Rydberg blockade on a line of 9, at detuning Δ = 0

9 atoms are numbered along a line, and first and second neighbours are blockaded. No such pair may be doubly excited. In units of half the Rabi frequency, H = −Σ σˣᵢ − Δk on the allowed configurations, where k counts excited atoms and Δ = 0. Bound the lowest energy E₀.

Bounds, including those on Hψ/ψ, ⟨k⟩ and the cliques' levels, are rounded outwards (lower ones down, upper ones up). Widths come from the printed bounds.

Keeping the blockade only inside the cliques {1,2,3}, {4,5,6}, {7,8,9} enlarges the space, which can only lower the energy. Each clique is then a superatom whose drive grows as √size, with lowest level −√3 > −1.733, so E₀ ≥ −3×1.733 = −5.199.

Off-diagonal elements are ≤ 0, so E₀ ≥ min Hψ/ψ for any ψ > 0 (Barta). The N(k) configurations with k excitations leave at most F(k) atoms free to be excited. Take ψ = 0.58ᵏ. Then Hψ/ψ (last column) is lowest for an excited set that leaves the most free:
k | N | such a set | its free atoms | F | −k/0.58 − 0.58F ≥
0 | 1 | {} | {1…9} | 9 | −5.22
1 | 9 | {1} | {4…9} | 6 | −5.21
2 | 21 | {1,4} | {7,8,9} | 3 | −5.19
3 | 10 | {1,4,7} | {} | 0 | −5.18
So this ψ gives E₀ ≥ −5.22. From above, ψ = 0.55ᵏ weights the rows by N×0.3025ᵏ ≈ 1, 2.72, 1.92, 0.277. The unrounded weights give ⟨k⟩ ≥ 1.249, so E₀ ≤ −(2/0.55)⟨k⟩ ≤ −4.54.

Now let ψ be any function of k. Barta gives E₀ ≥ −5.2 if every ratio r(k) = ψ(k+1)/ψ(k) has F(k)r(k) ≤ 5.2 − k/r(k−1). Rounding each down:
  r(0) = 5.2/9 → 0.577
  r(1) = (5.2 − 1/0.577)/6 → 0.577
  r(2) = (5.2 − 2/0.577)/3 → 0.577
and finally 5.2 − 3/0.577 ≈ 0.00069 ≥ 0. This is a tridiagonal eigenproblem with squared off-diagonals (k+1)F(k) = 9, 12, 9. Rayleigh's upper bound replaces F(k) by its mean (k+1)N(k+1)/N(k), giving 9, 2²×21/9 ≈ 9.33, 3²×10/21 ≈ 4.29.

Barta's and Rayleigh's bounds, each optimized separately, with parameters counted after symmetry and widths relative to the 4.6307 that driving provably gains:
  ψ(k), from the two tridiagonal eigenvalues (3 parameters): [−5.1962, −4.5564], 14%
  a factor per excited atom (5 parameters): [−5.1962, −4.6133], 13%
  × a function of k (7 parameters): [−4.9087, −4.6188], 6.3%
  × a factor per free atom (11 parameters): [−4.6684, −4.6301], 0.83%
  × pair factors at distance 2 in the blockade graph (13 parameters): [−4.6523, −4.6302], 0.48%
  eigenvector (all 41 configurations): [−4.6308, −4.6307]

Elsewhere ψ(k) gives [−1.94, −1.84] at Δ = −4, [−9.01, −8.02] at Δ = 2 and [−60.45, −60.21] at Δ = 20. For large Δ the ends approach −3Δ − 9/Δ and −3Δ − 4.29/Δ.